Which solvable potential comes closest to a hybrid string potential for charmonium?

In the continuum in three dimensions, H = −0.625∇² + V(r), in GeV and GeV⁻¹, for two quarks of mass 1.6, with V(r) = √(1.25 + 0.04r²) + 0.05/r. With n radial nodes, bound the levels (n = 0, ℓ = 3), (n = 1, ℓ = 2), (n = 0, ℓ = 4) and (n = 2, ℓ = 3) by pointwise comparison with solvable potentials. Errors, in brackets, are relative to the kinetic energy.

Bounds are rounded outwards (lower ones down, upper ones up). Errors and the gap come from the printed numbers.

Let U be V plus the centrifugal term. If U − W ≥ c everywhere, min–max puts each level above c plus W's level, and U − W ≤ c puts it below. Each c is proved in interval arithmetic, for rounded parameters. Only some of the forms tried are listed. On each side the last is the best, leaving aside any that barely improves on a simpler one. Errors are measured from the middle of the node count's interval.

For n = 0, ℓ = 3, U = √(1.25 + 0.04r²) + 0.05/r + 7.5/r², and a validated node count gives 1.984708 < E < 1.984709, with a kinetic energy near 0.389.
- The Coulomb form, W = 0.625[s(s − 1)/r² − b/r], has the level 0.625[−b²/(2n + 2s)²]. With s = 4 and b = 6.03: W = 7.5/r² − 3.76875/r and U − W ≥ 2.2611, tightest at r ≈ 5.3. Adding 0.625[−(6.03/8)²] ≈ −0.3551 gives E ≥ 1.906 (20%).
- The Pöschl–Teller form, W = 0.625[α²s(s − 1)/sinh²(αr) − α²b(b + 1) sech²(αr)], has the level 0.625[−α²(b − s − 2n)²] if b > s + 2n. With α = 0.073, s = 3.97 and b = 28.9: W = 0.0392710663125/sinh²(0.073r) − 2.87802636875 sech²(0.073r) and U − W ≥ 4.054144, tightest at r ≈ 4.4 and 6.6. Adding 0.625[−(0.073·24.93)²] ≈ −2.070000 gives E ≥ 1.98414 (0.15%).
- From below, the search found no gain from moving s away from 4 in the Coulomb form.
- The pseudoharmonic form, W = 0.625[s(s − 1)/r² + b²r²], has the level 0.625[b(4n + 2s + 1)]. With s = 4.01 and b = 0.141: W = 7.5438125/r² + 0.012425625r² and U − W ≤ 1.2005, tightest at r ≈ 5.7. Adding 0.625[0.141·9.02] ≈ 0.7949 gives E ≤ 1.996 (2.9%).
- The trigonometric Rosen–Morse form, W = 0.625[s(s − 1)α²/sin²(αr) − bα cot(αr)], has the level 0.625[−b²/(2n + 2s)² + α²(n + s)²] inside a wall at π/α. With α = 0.2, s = 5.17 and b = 5.89: W = 0.5389725/sin²(0.2r) − 0.73625 cot(0.2r) and U − W ≤ 1.52401, tightest at r ≈ 4.0 and 6.8. Adding 0.625[1.034² − (5.89/10.34)²] ≈ 0.46542 gives E ≤ 1.9895 (1.2%).
The gap is 1.4%. This is how far the two best curves lie from U:
r | 3 | 4.1 | 5.5 | 7 | 8.5
probability inside r | 2% | 14% | 51% | 86% | 98%
Pöschl–Teller, below | 0.00316 | 0.00005 | 0.00013 | 0.00006 | 0.00313
trigonometric Rosen–Morse, above | 0.01950 | 0.00039 | 0.00241 | 0.00018 | 0.02335

For n = 1, ℓ = 2, U = √(1.25 + 0.04r²) + 0.05/r + 3.75/r², and a validated node count gives 2.14202 < E < 2.14203, with a kinetic energy near 0.450.
- Coulomb, with s = 3 and b = 6: W = 3.75/r² − 3.75/r and U − W ≥ 2.2575, tightest at r ≈ 5.3. Adding 0.625[−(6/8)²] ≈ −0.3516 gives E ≥ 1.905 (53%).
- Pöschl–Teller, with α = 0.072, s = 2.99 and b = 29.8: W = 0.019278324/sinh²(0.072r) − 2.9738016 sech²(0.072r) and U − W ≥ 4.1346, tightest at r ≈ 3.1. Adding 0.625[−(0.072·24.81)²] ≈ −1.99434 gives E ≥ 2.1402 (0.41%).
- Pseudoharmonic, with s = 3.01 and b = 0.137: W = 3.7813125/r² + 0.011730625r² and U − W ≤ 1.2262, tightest at r ≈ 6.4. Adding 0.625[0.137·11.02] ≈ 0.9436 gives E ≤ 2.170 (6.2%).
- Trigonometric Rosen–Morse, with α = 0.21, s = 4.09 and b = 4.97: W = 0.34833763125/sin²(0.21r) − 0.6523125 cot(0.21r) and U − W ≤ 1.5936, tightest at r ≈ 2.9 and 7.7. Adding 0.625[1.0689² − (4.97/10.18)²] ≈ 0.5651 gives E ≤ 2.159 (3.8%).

For n = 0, ℓ = 4, U = √(1.25 + 0.04r²) + 0.05/r + 12.5/r², and a validated node count gives 2.157275 < E < 2.157276, with a kinetic energy near 0.463.
- Coulomb, with s = 5 and b = 8.37: W = 12.5/r² − 5.23125/r and U − W ≥ 2.5203, tightest at r ≈ 6.0. Adding 0.625[−(8.37/10)²] ≈ −0.4379 gives E ≥ 2.082 (16%).
- Pöschl–Teller, with α = 0.068, s = 4.94 and b = 32.6: W = 0.056249804/sinh²(0.068r) − 3.1655904 sech²(0.068r) and U − W ≥ 4.367743, tightest at r ≈ 7.5. Adding 0.625[−(0.068·27.66)²] ≈ −2.211068 gives E ≥ 2.15667 (0.13%).
- Pseudoharmonic, with s = 5.01 and b = 0.137: W = 12.5563125/r² + 0.011730625r² and U − W ≤ 1.2255, tightest at r ≈ 6.4. Adding 0.625[0.137·11.02] ≈ 0.9436 gives E ≤ 2.170 (2.7%).
- Trigonometric Rosen–Morse, with α = 0.17, s = 6.57 and b = 8.83: W = 0.66099538125/sin²(0.17r) − 0.9381875 cot(0.17r) and U − W ≤ 1.66331, tightest at r ≈ 4.8 and 7.7. Adding 0.625[1.1169² − (8.83/13.14)²] ≈ 0.49743 gives E ≤ 2.1608 (0.76%).

For n = 2, ℓ = 3, U = √(1.25 + 0.04r²) + 0.05/r + 7.5/r², and a validated node count gives 2.61066 < E < 2.61067, with a kinetic energy near 0.639.
- Coulomb, with s = 4 and b = 10.8: W = 7.5/r² − 6.75/r and U − W ≥ 2.76, tightest at r ≈ 6.7. Adding 0.625[−(10.8/12)²] ≈ −0.5063 gives E ≥ 2.253 (56%).
- Pöschl–Teller, with α = 0.064, s = 3.97 and b = 36.6: W = 0.030184704/sinh²(0.064r) − 3.5229696 sech²(0.064r) and U − W ≥ 4.70562, tightest at r ≈ 3.3 and 9.9. Adding 0.625[−(0.064·28.63)²] ≈ −2.09837 gives E ≥ 2.6072 (0.54%).
- Pseudoharmonic, with s = 4.01 and b = 0.127: W = 7.5438125/r² + 0.010080625r² and U − W ≤ 1.3125, tightest at r ≈ 8.2. Adding 0.625[0.127·17.02] ≈ 1.3510 gives E ≤ 2.664 (8.3%).
- Trigonometric Rosen–Morse, with α = 0.16, s = 5.74 and b = 9.44: W = 0.4353216/sin²(0.16r) − 0.944 cot(0.16r) and U − W ≤ 1.9087, tightest at r ≈ 3.6 and 10. Adding 0.625[1.2384² − (9.44/15.48)²] ≈ 0.7261 gives E ≤ 2.635 (3.8%).

By these comparisons, the step from (n = 0, ℓ = 3) up to (n = 1, ℓ = 2) is between 0.150 and 0.175, which proves their order.